Bounds on the spin states of a linear trimer of face-sharing t₂g ions with three electrons

The cluster has nine orbitals and three electrons, with model parameters in eV:
- ions A, B and C: orbitals a, e and e′ at ε = 0, with e and e′ raised by 0.5; U = 2.5, J = 0.5
Each atom has Σ εᵢnᵢ + U Σ nᵢ↑nᵢ↓, plus Kanamori's (U − 5J/2)nᵢnⱼ − 2J Sᵢ·Sⱼ + J(c†ᵢ↑c†ᵢ↓cⱼ↓cⱼ↑ + h.c.) for each pair of its orbitals. The hopping −t Σσ (c†ᵢσ cⱼσ + h.c.) has t = 0.6 for A(a)–B(a) and B(a)–C(a); t = −0.15 for A(e)–B(e), A(e′)–B(e′), B(e)–C(e) and B(e′)–C(e′).

E(S) is this finite model's lowest energy with total spin S. Which spin is lowest, and how much of the Hilbert space does a proof need?

Bounds are rounded outwards (lower ones down, upper ones up, after a tiny safety margin that can shift even round values). Unless stated otherwise, differences and percentages come from the printed numbers.

Write n(s) for an atom with n electrons and spin s. The atomic multiplets used below are
- A, B and C: 0(0) at 0; 1(1/2) at 0 and 0.5; 2(1) at 1.5; 2(0) at 2.219 and 4.281

Sort the states of spin S into classes by the multiplet on each atom, merging classes that differ by a symmetry of the bond pattern. If a state's parts have lengths xₖ, then ⟨H⟩ ≥ Σ fₖxₖ² − 2Σ τₖₗxₖxₗ, where fₖ is class k's atomic energy and τₖₗ, for l < k, is the norm of the hopping between two classes. So this comparison matrix's lowest eigenvalue bounds E(S) from below. H also conserves the parity of the electron count in each of {A(a), B(a), C(a)}, {A(e), B(e), C(e)} and {A(e′), B(e′), C(e′)}, so each parity sector can have its own matrix, and E(S) is at least the least of their bounds. Numerically a lowest state lies in (odd, even, even) for S = 1/2 and (even, even, odd) for S = 3/2. There the matrix has 22 classes for S = 1/2 and nine classes for S = 3/2, of which the table lists the main ones.

class | A B C | f | τ to earlier rows, S = 1/2 | τ to earlier rows, S = 3/2 | x² at the bound, S = 1/2 | true weight
1 | 1(1/2) 1(1/2) 1(1/2) | 0 | – | no such state | 0.771 | 0.779
2 | 1(1/2) 1(1/2) 1(1/2) | 0.5 = 0.5 | no such state | – | – | –
3 | 1(1/2) 1(1/2) 1(1/2) | 0.5 = 0.5 | no such state | – | – | –
4 | 1(1/2) 1(1/2) 1(1/2) | 1 | – | no such state | 0.004 | 0.0002
5 | 1(1/2) 2(1) 0(0) | 1.5 | no such state | 0.849 to 2, 0.150 to 3 | – | –
6 | 2(1) 0(0) 1(1/2) | 1.5 | no such state | 0.212 to 2, 0.600 to 3 | – | –
7 | 2(1) 1(1/2) 0(0) | 1.5 | no such state | 0.150 to 5, 0.600 to 6 | – | –
8 | 1(1/2) 2(1) 0(0) | 2 | 0.600 to 4 | no such state | 0.0006 | 0.00002
9 | 1(1/2) 2(0) 0(0) | 2.219 | 0.966 to 1, 0.0783 to 4 | no such state | 0.098 | 0.097
10 | 2(0) 0(0) 1(1/2) | 2.219 | 0.966 to 1, 0.0783 to 4 | no such state | 0.097 | 0.098
11 | 2(0) 1(1/2) 0(0) | 2.219 | 0.0678 to 8, 0.518 to 9, 0.600 to 10 | no such state | 0.016 | 0.015
12 | 1(1/2) 2(0) 0(0) | 4.281 | 0.384 to 1, 0.197 to 4, 0.206 to 11 | no such state | 0.006 | 0.005
13 | 2(0) 0(0) 1(1/2) | 4.281 | 0.384 to 1, 0.197 to 4 | no such state | 0.005 | 0.005
14 | 2(0) 1(1/2) 0(0) | 4.281 | 0.171 to 8, 0.206 to 9, 0.0817 to 12, 0.600 to 13 | no such state | 0.0006 | 0.0005
the rest | … | … | … | … | 0.002 | 0.00001

With their entries unrounded, the whole matrices' lowest eigenvalues are at least −0.7540 and −0.1034. Next, keep all states below a cut in f. Alone they give an upper bound. Keeping their coupling to the rest, whose own block is replaced by floors from its comparison matrix, gives a lower bound. For S = 1/2 the cuts keep 14, 138 and 231 of 240 states. The last row is a verified diagonalization, and the others took 0.4 s in all.

method | E(1/2) | E(3/2)
classes by charge alone | ≥ −1.094 | ≥ −0.803
classes by multiplet | ≥ −0.755 | ≥ −0.104
classes by multiplet and parity | ≥ −0.754 | ≥ −0.104
cut at 1 eV | [−0.754, 0.001] | [−0.104, 0.001]
cut at 3 eV | [−0.747, −0.693] | [−0.104, −0.103]
cut at 6 eV | [−0.745, −0.744] | [−0.104, −0.103]
all states | [−0.7444, −0.7443] | [−0.1034, −0.1033]

For S = 1/2 the multiplet bound in the sector shown misses the last row's upper end by 0.0097 eV, or 1.3% of |E(1/2)|, which measures the gain from hopping. Making the true state's couplings between classes all negative accounts for 51% of the unrounded slack; that part is interference around loops of classes. The ground state is a doublet, and the quartet is 640.9 to 641.1 meV higher. Given its upper bound, the rows down to classes by multiplet already exclude the other spin shown.

With every hopping scaled, the bound by multiplet and parity and a numerical eigenvector give these brackets.

factor | E(1/2) | E(3/2) | width/|E(1/2)|
0.25 | [−0.05601, −0.05593] | [−0.00001, 0.00001] | 0.14%
0.5 | [−0.21493, −0.21402] | [−0.00001, 0.00001] | 0.43%
1.5 | [−1.460, −1.428] | [−0.58120, −0.58119] | 2.2%
2 | [−2.321, −2.181] | [−1.08339, −1.08338] | 6.4%